A moment hierarchy for spins 1/2 on a pentagonal icositetrahedron

All 38 sites have spin s = 1/2. H = Σ J Sᵢ·Sⱼ over 60 bonds:
J = 1 on the path 1–2–…–38, 1–23, 1–38, 2–33, 3–22, 4–32, 5–12, 6–22, 7–11, 8–21, 9–19, 10–17, 11–15, 13–32, 14–30, 16–29, 18–28, 19–26, 20–24, 25–38, 27–37, 29–36, 31–35, 34–38
It has 2.7×10¹¹ states and 24 site symmetries. Enclose its ground-state energy E₀.

Bounds are rounded outwards (lower ones down, upper ones up). Gaps and percentages come from the printed bounds.

Luttinger–Tisza. As a matrix, J + diag(μ) ⪰ 0 for μ = 2.34 on {1,3,4,6,7,9,10,12,13,15,16,18,20,21,23,25,26,28,30,31,33,34,36,37}, 2.24 on {2,5,8,14,17,24,27,35} and 2.54 on {11,19,22,29,32,38}. Then H + ½Σ μSᵢ² is a sum of squares, and E₀ ≥ −½Σ μ s(s+1) = −½(24×2.34×0.75 + 8×2.24×0.75 + 6×2.54×0.75) ≥ −33.495. With s² instead, unentangled states have ⟨H⟩ ≥ −11.165.

Or split H into solvable pieces and their symmetry images, and add up the minima. S(A) sums the spins on the sites A:
  0.5 S₁₁·S(7,10,12,15) ≥ −0.5×(1/2)×(2 + 1) = −0.75 [6 images]
  0.5 S₁·S(2,23,38) ≥ −0.5×(1/2)×(3/2 + 1) = −0.625 [24 images]
  0.5 S₂·S(1,3,33) ≥ −0.5×(1/2)×(3/2 + 1) = −0.625 [8 images]
Pairs in several pieces get their full J: 2×0.5 = 1 on 1–2, 1–23, 1–38 (and pairs equivalent by symmetry). So E₀ ≥ −6×0.75 − 24×0.625 − 8×0.625 = −24.5. Luttinger–Tisza's optimum would make 0.5 S₁·S(2,23,38) ≈ −0.88, below its minimum.

Singlets on 1–38, 2–33, 3–22, 4–32, 5–6, 7–8, 9–19, 10–17, 11–12, 13–14, 15–16, 18–28, 20–21, 23–24, 25–26, 27–37, 29–36, 30–31, 34–35 give E₀ ≤ −19×0.75 = −14.25.

Matrix-product states of spin 0 keeping 10, 30, 100 and 300 multiplets (93 s) certify E₀ ≤ −17.633, −18.155, −18.407 and −18.502. From below, minimize ⟨H⟩ over moments that obey ⟨O†O⟩ ≥ 0 for O in a growing span of operators, and two commutator conditions that any ground state meets. Quadratics are Sᵢ·Sⱼ, Sᵢ×Sⱼ and the symmetric traceless tensors SᵢᵃSⱼᵇ. Gaps are relative to the best trial energy, −18.502:
  the identity and the 38 spins, which is Luttinger–Tisza with the best μ (37 moments, <0.1 s): E₀ ≥ −33.488, gap 81%
  + quadratics on the 60 bonds (274 moments, 0.3 s): E₀ ≥ −21.537, gap 16%
  + quadratics on 192 pairs within distance 2 (2053 moments, 13 s): E₀ ≥ −20.844, gap 13%
  + ⟨[H, Sᵢ·Sⱼ×Sₖ]⟩ = 0 on connected sites (2053 moments, 15 s): E₀ ≥ −20.806, gap 12%
  + ⟨[O†, [H, O]]⟩ ≥ 0 on bonds (2053 moments, 15 s): E₀ ≥ −20.355, gap 10%
So −0.5357 ≤ E₀/38 ≤ −0.4868. Entanglement gains at least −11.165 + 18.502 = 7.337, and the enclosure's width, 1.853, is 25% of that.

The quadratics gain 12.644 in reaching −20.844. That bound falls to −21.109 (2% of the gain lost) without Sᵢ·Sⱼ, falls to −21.593 (6% of the gain lost) without Sᵢ×Sⱼ and barely changes without the tensors.

Uncertified mean ⟨Sᵢ·Sⱼ⟩ in the last relaxation (trial state in brackets), for 228 of the 703 pairs:
  distance 1: −0.356 (−0.312) on 24 pairs like 1–2, −0.399 (−0.386) on 12 pairs like 1–23, −0.293 (−0.266) on 24 pairs like 1–38
  distance 2: 0.082 (0.052) on 24 pairs like 1–3, 0.077 (0.081) on 24 pairs like 1–22, 0.109 (0.096) on 24 pairs like 1–24, 0.018 (0.027) on 24 pairs like 1–25
  distance 3: −0.073 (−0.055) on 24 pairs like 1–4
  distance 4: 0.104 (0.058) on 24 pairs like 1–5
  distance 5: 0.023 (0.010) on 24 pairs like 1–9
The pieces' gap of 32% arises as the trial state's unrounded correlations give 0.5 S₁₁·S(7,10,12,15) ≈ −0.53 against −0.75, 0.5 S₁·S(2,23,38) ≈ −0.48 against −0.625 and 0.5 S₂·S(1,3,33) ≈ −0.47 against −0.625.

With ⟨H⟩ at most the trial energy, quadratics and commutators certify that in any ground state ⟨Sᵢ·Sⱼ⟩, averaged over the 24 pairs like 1–38, is in [−0.362, −0.147], out of [−0.75, 0.25]. Likewise S(S+1) ≤ 39, so the total spin is at most 5.